Free energy of the Ising model with three-spin terms on the trillium lattice

The infinite trillium lattice has sites A, B, C and D in each cell (x,y,z). The bonds are A–B, A–B(0,1,0), A–C, A–C(0,0,−1), A–D(0,1,−1), A–D(1,1,−1), B–C, B–C(−1,0,0), B–D, B–D(0,0,−1), C–D(1,0,0), C–D(1,1,0) and their translates, where a bare letter means cell 0. Each site has a spin + or −, and δᵢⱼ is 1 for equal spins and 0 otherwise. Likewise uᵢ = 1 marks a + spin, and tᵢⱼₖ = 1 three spins whose product is +. The Boltzmann weight has a factor (3/2)^δᵢⱼ for each bond and 2^(tᵢⱼₖ) for each triangle of bonds. Z sums these weights on a box of N sites with free boundaries. Bound p = lim (ln Z)/N, which is −βf per site.

Bounds are rounded outwards (lower ones down, upper ones up), and the gaps between them come from the printed numbers.

Give the states +, − independent probabilities (69/70, 1/70) on every site. By Gibbs–Bogoliubov, p is at least any state's entropy plus its mean log weight, here 0.074876 + 2.915510 ln(3/2) + 0.958356 ln 2, so p ≥ 1.9212.

Order the sites by z, then y, then x, then letter, and write the weight as a product of one factor W per site, which depends on that site and on a few earlier ones, its shield. Summing over the last site turns its W into a number R(shield), and so on backwards, so each site multiplies Z by between min R and max R. Moving a positive factor from some sites in one W to their translates in another leaves p unchanged, and can make R more even. Each site is numbered 0, and its shield 1, 2, … is the first k of its list, but always includes those before the semicolon, with which it interacts.
A: D(1,1,−1), D(0,1,−1), C(0,0,−1); C(−1,0,0), A(0,−1,0), D(0,0,−1), C(0,−1,0), D(0,2,−1), A(1,−1,0), D(1,0,−1)
B: A, C(−1,0,0), A(0,−1,0), D(0,0,−1); C(−1,−1,0), C(0,−1,0), A(1,−1,0), D(1,0,−1), D(−1,0,0), D(1,1,−1)
C: B, A; C(0,−1,0), A(1,−1,0), D(1,0,−1), D(1,1,−1), C(−1,0,0), C(1,−1,0), D(2,1,−1), C(1,0,−1)
D: B, C(−1,0,0), C(−1,−1,0); C(0,−1,0), D(−1,0,0), C, D(0,−1,0), D(−1,−1,0), D(1,−1,0), C(1,−1,0)

With nothing moved, only the sites that interact with site 0 matter.
A: W = (3/2)^(δ₀₁ + δ₀₂ + δ₀₃) · 2^(t₀₁₃), so R(+++) = 27/4 + 1 = 31/4, R(++−) = R(−++) = R(−+−) = 9/4 + 3 = 21/4, R(+−+) = R(+−−) = R(−−+) = 9/2 + 3/2 = 6, R(−−−) = 2 + 27/8 = 43/8.
B: W = (3/2)^(δ₀₁ + δ₀₂ + δ₀₃ + δ₀₄) · 2^(t₀₃₄), so R(++++) = 81/8 + 1 = 89/8, R(+++−) = R(++−+) = R(+−−−) = R(−+−−) = 27/8 + 3 = 51/8, R(+−++) = R(−+++) = R(−−+−) = R(−−−+) = 27/4 + 3/2 = 33/4, R(−−−−) = 2 + 81/16 = 113/16, and otherwise R = 27/4.
C: W = (3/2)^(δ₀₁ + δ₀₂) · 2^(t₀₁₂), so R(++) = 9/2 + 1 = 11/2, R(+−) = R(−+) = 3/2 + 3 = 9/2, R(−−) = 2 + 9/4 = 17/4.
D: W = (3/2)^(δ₀₁ + δ₀₂ + δ₀₃) · 2^(t₀₁₂), so R(+++) = 27/4 + 1 = 31/4, R(++−) = R(+−−) = R(−+−) = 9/2 + 3/2 = 6, R(+−+) = R(−++) = R(−−+) = 9/4 + 3 = 21/4, R(−−−) = 2 + 27/8 = 43/8.
Hence 21/4 × 51/8 × 17/4 × 21/4 ≤ e^(4p) ≤ 31/4 × 89/8 × 11/2 × 31/4, and 1.653 ≤ p ≤ 2.053.

At k = 2, move factors from 1,2 of C to 0,1 of B; 3 of A to 0 of C; 1 of A to 0 of D; 2 of C to 0 of A and 1 of C to 0 of B.
A: W = (3/2)^(δ₀₁ + δ₀₂ + δ₀₃) · 2^(t₀₁₃) · (4/5)^(u₁ + u₃) · (6/5)^u₀, so R(+++) = 648/125 + 16/25 = 728/125, R(++−) = R(−++) = 54/25 + 12/5 = 114/25, R(+−+) = 432/125 + 24/25 = 552/125, R(+−−) = R(−−+) = 36/25 + 18/5 = 126/25, R(−+−) = 18/5 + 9/4 = 117/20, R(−−−) = 12/5 + 27/8 = 231/40.
B: W = (3/2)^(δ₀₁ + δ₀₂ + δ₀₃ + δ₀₄) · 2^(t₀₃₄) · (7/6)^δ₀₁ · (6/5)^u₀, so R(++++) = 567/40 + 1 = 607/40, R(+++−) = R(++−+) = 309/40, R(++−−) = 171/20, R(+−++) = 219/20, R(+−+−) = R(+−−+) = 153/20, R(+−−−) = 303/40, R(−+++) = 197/20, R(−++−) = R(−+−+) = 159/20, R(−+−−) = 18/5 + 63/16 = 603/80, R(−−++) = 321/40, R(−−+−) = R(−−−+) = 387/40, R(−−−−) = 1329/160.
C: W = (3/2)^(δ₀₁ + δ₀₂) · 2^(t₀₁₂) · (6/7)^δ₁₂ · (5/4)^u₀ · (5/6)^(u₁ + u₂), so R(++) = 375/112 + 25/42 = 1325/336, R(+−) = R(−+) = 25/16 + 5/2 = 65/16, R(−−) = 15/7 + 27/14 = 57/14.
D: W = (3/2)^(δ₀₁ + δ₀₂ + δ₀₃) · 2^(t₀₁₂) · (5/4)^u₀, so R(+++) = 135/16 + 1 = 151/16, R(++−) = 45/8 + 3/2 = 57/8, R(+−+) = R(−++) = 45/16 + 3 = 93/16, R(+−−) = R(−+−) = 15/8 + 9/2 = 51/8, R(−−+) = 15/4 + 9/4 = 6, R(−−−) = 5/2 + 27/8 = 47/8.
Hence 552/125 × 603/80 × 1325/336 × 93/16 ≤ e^(4p) ≤ 117/20 × 607/40 × 57/14 × 151/16, and 1.659 ≤ p ≤ 2.034.

Next, arbitrary moved factors are optimized for each side separately, the lower one by a local search. The upper bound is then the Markov entropy decomposition, which replaces the entropy per site by that of a site given its shield. Gaps are relative to Δ = p − 1.6479, the gain over uniformly random states, which is 0.278 at the midpoint of the best bounds.
k | shield states | p ≥ | p ≤ | gap/Δ | time
2 | 36 | 1.924 | 1.962 | 14% | 0.2 s
3 | 40 | 1.924 | 1.959 | 13% | 0.2 s
4 | 64 | 1.924 | 1.954 | 11% | 0.2 s
5 | 128 | 1.924 | 1.938 | 5.0% | 0.3 s
6 | 256 | 1.9249 | 1.9324 | 2.7% | 0.5 s
7 | 512 | 1.9249 | 1.9316 | 2.4% | 0.6 s
8 | 1,024 | 1.9249 | 1.9296 | 1.7% | 1 s
9 | 2,048 | 1.9249 | 1.9287 | 1.4% | 2 s
10 | 4,096 | 1.9249 | 1.9274 | 0.90% | 6 s

At k = 7, the upper bound is 2.053 with nothing moved, 1.9862 with one-site factors, 1.9451 with pairs, 1.9320 with triples and 1.9316 with four-site factors, as with all factors.

The local distribution that attains the k = 10 upper bound has, uncertified, ⟨δᵢⱼ⟩ = 0.946 and ⟨tᵢⱼₖ⟩ = 0.941, against 0.972 and 0.958 in the product state. With the weight 2^(tᵢⱼₖ) changed to w^(tᵢⱼₖ), the bounds on p are these.
w | product state ≥ | k = 7 ≥ | k = 7 ≤
5/4 | 1.494 | 1.512 | 1.534
3/2 | 1.651 | 1.662 | 1.675
5/3 | 1.748 | 1.7556 | 1.7655
2 | 1.921 | 1.9249 | 1.9316
5/2 | 2.138 | 2.1399 | 2.1441
3 | 2.318 | 2.3190 | 2.3219
5 | 2.826 | 2.8266 | 2.8279